Gap of a frustration-free condensate with 5 modes

N bosons with annihilators a, b, c, d, e have the Hamiltonian H/N, where H = 2B₁†B₁ + 2B₂†B₂ + 3B₃†B₃ + 2B₄†B₄ + B₅†B₅ + 2B₆†B₆ + 2B₇†B₇ and
B₁ = ac − 2b²
B₂ = ad − 2bc
B₃ = ae − 2bd
B₄ = ae − 2c²
B₅ = bd − c²
B₆ = be − cd
B₇ = ce − d²
Bound the least nonzero level Δ as N → ∞.

All bounds are rounded outwards (lower ones down, upper ones up). The percentage width comes from the printed bounds.

H is a sum of positive terms hᵢⱼ, one for each pair of particles. On monomials in the creation operators it acts by differentiation, and is an integer matrix. It conserves n(b) + 2n(c) + 3n(d) + 4n(e). Two particles: H = [[2,−8], [−4,16]] on ac,b²; H = [[2,−4], [−4,8]] on ad,bc; H = [[5,−6,−8], [−6,13,−2], [−4,−1,18]] on ae,bd,c²; H = [[2,−2], [−2,2]] on be,cd; H = [[2,−4], [−2,4]] on ce,d²; and H = 0 on any other pair. So a pair term has norm at most 20.237.

Upper bounds. A condensate φ on which every B vanishes has zero energy. Move one boson to an eigenvector of the weighted sum of ∇B∇Bᵀ/|φ|². That state is an eigenstate of H/N up to an error of order 1/√N, so each nonzero eigenvalue x is at least Δ. A search for condensates with low x gave these examples. By amplitudes a:b:c:d:e,
1:0:0:0:0 has [[0,0,0,0,0], [0,0,0,0,0], [0,0,2,0,0], [0,0,0,2,0], [0,0,0,0,5]], x²(x − 2)²(x − 5) = 0, so Δ ≤ 2.
0:0:0:0:1 has [[5,0,0,0,0], [0,2,0,0,0], [0,0,2,0,0], [0,0,0,0,0], [0,0,0,0,0]], x²(x − 2)²(x − 5) = 0, so Δ ≤ 2.
1:1:2:4:8 has [[360,−240,−140,−40,40], [−240,400,−72,12,−8], [−140,−72,314,−120,8], [−40,12,−120,151,−42], [40,−8,8,−42,15]]/86, x²(318028x³ − 4585520x² + 19830267x − 24217445) = 0, so Δ ≤ 2.070.
2:1:1:1:1 has [[9,−18,−8,−2,10], [−18,55,−12,3,−10], [−8,−12,56,−12,−16], [−2,3,−12,31,−18], [10,−10,−16,−18,24]]/8, x²(32x³ − 700x² + 4977x − 11410) = 0, so Δ ≤ 5.070.

Lower bounds. H² sums products of pair terms that coincide (≥ 0), share one particle (T) or are disjoint (R ≥ 0). If T + tR ≥ κH for n particles and some fixed t, averaging over the n-subsets of N particles gives T + tR(n − 3)/(N − 3) ≥ κH(N − 2)/(n − 2). For large N the left side is at most H², so Δ ≥ κ/(n − 2). For n = 3, κ is the least generalized eigenvalue away from the zero mode. On the classes of connected states on which H acts, leaving out repeated spectra:
a²c,ab²: H = [[4,−8], [−8,16]], T = [[8,−16], [−16,32]], κ = 2
a²d,abc,b³: H = [[4,−4,0], [−8,10,−24], [0,−4,48]], T = [[8,−16,96], [−32,112,−960], [32,−160,1536]], κ² − 34κ + 48 = 0, κ = 17 − √241
a²e,abd,ac²,b²c: H = [[10,−6,−8,0], [−12,15,−2,−8], [−8,−1,22,−8], [0,−4,−8,32]], T = [[50,−42,−72,112], [−84,104,100,−280], [−72,50,184,−280], [112,−140,−280,672]], 34κ³ − 1003κ² + 5288κ − 7707 = 0, κ = 2.840
abe,acd,b²d,bc²: H = [[7,−2,−12,−8], [−2,6,−8,−8], [−6,−4,42,−2], [−4,−4,−2,34]], T = [[56,62,−356,−116], [62,40,−200,−208], [−178,−100,1170,−58], [−58,−104,−58,706]], 187κ³ − 8675κ² + 86450κ + 279250 = 0, κ = −2.545
ace,ad²,b²e,bcd,c³: H = [[9,−4,−8,−6,−24], [−2,8,0,−4,0], [−4,0,20,−2,0], [−6,−8,−4,23,−6], [−4,0,0,−1,54]], T = [[112,4,−64,−36,−960], [2,40,32,−72,72], [−32,32,136,−54,108], [−36,−144,−108,316,−276], [−160,24,36,−46,1944]], 208κ⁴ − 11931κ³ + 180633κ² − 797980κ + 615354 = 0, κ = 0.9712
ade,bce,bd²,c²d: H = [[7,−4,−12,−8], [−4,12,−4,−4], [−6,−2,30,−2], [−4,−2,−2,22]], T = [[56,4,−212,−20], [4,76,−88,−80], [−106,−44,546,−34], [−10,−40,−34,154]], 116κ³ − 3484κ² + 28153κ − 58120 = 0, κ = 3.190
ae²,bde,c²e,cd²: H = [[10,−6,−8,0], [−12,15,−2,−4], [−8,−1,22,−4], [0,−2,−4,8]], T = [[50,−42,−72,56], [−84,92,52,−68], [−72,26,184,−92], [56,−34,−92,48]], 34κ³ − 538κ² + 1319κ + 2049 = 0, κ = −1.062
be²,cde,d³: H = [[4,−2,0], [−4,4,−12], [0,−2,12]], T = [[8,−8,24], [−16,28,−120], [8,−20,96]], κ² − 10κ + 12 = 0, κ = 5 − √13
That proves nothing.
For n = 4, t = 1, κ is the least generalized eigenvalue away from the zero mode. On the worst classes of connected states on which H acts, leaving out repeated spectra:
a²be,a²cd,ab²d,abc²,b³c: H = [[12,−2,−12,−8,0], [−2,10,−8,−8,0], [−12,−8,44,−2,−12], [−8,−8,−2,38,−24], [0,0,−4,−8,72]], T + R = [[162,124,−440,−188,336], [124,112,−248,−272,288], [−440,−248,1474,106,−1224], [−188,−272,106,1178,−2184], [112,96,−408,−728,4320]], κ = −0.2941
ae³,bde²,c²e²,cd²e,d⁴: H = [[15,−6,−8,0,0], [−18,17,−2,−4,0], [−12,−1,26,−4,0], [0,−4,−8,10,−24], [0,0,0,−2,24]], T + R = [[150,−84,−144,56,0], [−252,192,104,−84,96], [−216,52,400,−116,96], [168,−84,−232,144,−672], [0,8,16,−56,480]], 39κ⁴ − 1879κ³ + 28132κ² − 124460κ − 38864 = 0, κ = −0.2925
That proves nothing.

Lower bounds on Δ as n grows. Knabe's version uses only the n-particle gap ε and the pair term's norm, and the other columns are κ/(n − 2):
n | largest matrix | gap ε of H ≥ | Knabe (ε − 20.237)/(n − 2) | t = 0 | t = 1 | t = 100 | seconds
3 | 5 | 5.527 | none | fails (≈ −2.5) | fails (≈ −2.5) | fails (≈ −2.5) | 0.03
4 | 8 | 7.101 | none | fails (≈ −0.65) | fails (≈ −0.15) | 0.0652 | 0.06
5 | 12 | 8.708 | none | 0.204 | 0.305 | 0.547 | 0.1
7 | 24 | 11.84 | none | 0.650 | 0.771 | 0.979 | 0.2
10 | 55 | 16.15 | none | 0.976 | 1.09 | 1.24 | 0.5
15 | 150 | 24.12 | 0.298 | 1.21 | 1.32 | 1.41 | 2

So 1.41 ≤ Δ ≤ 2, a width of 30% of the upper bound. A worst state (uncertified) at n = 15, t = 100 has mean composition 2:3:1:16:78%, against 0:0:0:0:100% for the nearest tied best condensate above.